A waveguide of width 5 with two bulges

x | 0 | 3 | 6 | 10 | 13 | 17 | 21 | 22 | 24 | 28
ceiling | 5 | 6 | 4 | 5 | 5 | 3 | 3 | 6 | 6 | 5
floor | 0 | 0 | 0 | 0 | 0 | 0 | 0 | 0 | 0 | 0

Two hard walls run straight between these heights, and level beyond them. Bound the eigenvalues λₙ of −∇² below the continuum.

Bounds are rounded outwards (lower ones down, upper ones up), and all levels with the potential V are rounded down. Gaps and percentages come from the printed numbers, and those over 300% keep two significant digits.

The continuum's edge is π²/25 = 0.3947842. A cross-section of width w costs at least V = π²/w², so the lowest level of −f″ + Vf is a lower bound. Trial states f(x) times the local transverse ground state instead see W = V + (π²(a² + ab + b²)/3 + (a − b)²/4)/w², where a and b are the floor's and ceiling's slopes. So every level of −f″ + Wf is an upper bound (Born–Huang).

x | w | a, b | Ww²
0 to 3 | 5 to 6 | 0, 1/3 | 28π²/27 + 1/36 = 10.26
3 to 6 | 6 to 4 | 0, −2/3 | 31π²/27 + 1/9 = 11.44
6 to 10 | 4 to 5 | 0, 1/4 | 49π²/48 + 1/64 = 10.09
10 to 13 | 5 | 0, 0 | π² = 9.870
13 to 17 | 5 to 3 | 0, −1/2 | 13π²/12 + 1/16 = 10.75
17 to 21 | 3 | 0, 0 | π² = 9.870
21 to 22 | 3 to 6 | 0, 3 | 4π² + 9/4 = 41.73
22 to 24 | 6 | 0, 0 | π² = 9.870
24 to 28 | 6 to 5 | 0, −1/4 | 49π²/48 + 1/64 = 10.09

At the energy edge − κ², the solution that decays on the left starts with f′/f = κ. By Sturm, a level lies lower exactly if f has a node or ends with f′/f < −κ. In unit steps, integrate with each step's least V at κ = 0.17, and with its largest W at κ = 0. The integration carries unrounded values.

to x | w there | least V | f′/f | largest W | f′/f
1 | 16/3 | 0.347 | 0.129 | 0.411 | 0.016
2 | 17/3 | 0.307 | 0.061 | 0.361 | −0.018
3 | 6 | 0.274 | −0.031 | 0.320 | −0.097
4 | 16/3 | 0.274 | −0.130 | 0.402 | −0.100
5 | 14/3 | 0.347 | −0.172 | 0.525 | 0.028
6 | 4 | 0.453 | −0.105 | 0.715 | 0.310
7 | 17/4 | 0.546 | 0.073 | 0.631 | 0.411
8 | 9/2 | 0.487 | 0.177 | 0.559 | 0.408
9 | 19/4 | 0.437 | 0.211 | 0.498 | 0.364
10 | 5 | 0.395 | 0.198 | 0.447 | 0.306
11 | 5 | 0.395 | 0.190 | 0.395 | 0.234
12 | 5 | 0.395 | 0.184 | 0.395 | 0.190
13 | 5 | 0.395 | 0.180 | 0.395 | 0.160
14 | 9/2 | 0.395 | 0.177 | 0.531 | 0.252
15 | 4 | 0.487 | 0.251 | 0.672 | 0.411
16 | 7/2 | 0.617 | 0.392 | 0.878 | 0.612
17 | 3 | 0.806 | 0.578 | 1.195 | 0.840
18 | 3 | 1.097 | 0.797 | 1.097 | 0.838
19 | 3 | 1.097 | 0.844 | 1.097 | 0.838
20 | 3 | 1.097 | 0.853 | 1.097 | 0.838
21 | 3 | 1.097 | 0.854 | 1.097 | 0.838
22 | 6 | 0.274 | 0.404 | 4.636 | 2.031
23 | 6 | 0.274 | 0.218 | 0.274 | 0.611
24 | 6 | 0.274 | 0.101 | 0.274 | 0.297
25 | 23/4 | 0.274 | 0.006 | 0.305 | 0.156
26 | 11/2 | 0.299 | −0.063 | 0.334 | 0.081
27 | 21/4 | 0.326 | −0.110 | 0.366 | 0.048
28 | 5 | 0.358 | −0.133 | 0.404 | 0.054

The first ends above −0.17 with no node, so no level is below 0.3658. The second fails to show binding. These and finer steps give these levels, where with V only the first is a bound:

step | levels with V | with W
1 | 0.3691, 0.3769 | unbound
1/4 | 0.3781, 0.38833 | 0.394630
1/32 | 0.3810, 0.39099 | 0.393893

Cutting off a lead 1.5 widths down with a Robin wall of coefficient κ leaves a tail that costs at least its threshold minus κ². So λₙ is at least the smaller of that and the cut region's n-th level, which finite elements bound by Lehmann–Goerisch. The same functions, with tails that decay at the rate κ, give upper bounds. Binding is the edge minus the upper bound.

n | κ | lower | upper | binding/edge | gap/binding
1 | 0.05331 | 0.391928 | 0.391940 | 0.72% | 0.42%
2 | 0.003269 | 0.3947721 | 0.3947735 | 0.0027% | 13%

Neumann cuts at x = 0 and 28 leave level 3 at or above 0.5015, so exactly two levels lie below the edge. Of the binding energy of λ₁, in steps of 1/32, V gives 480%, and W gives 31%.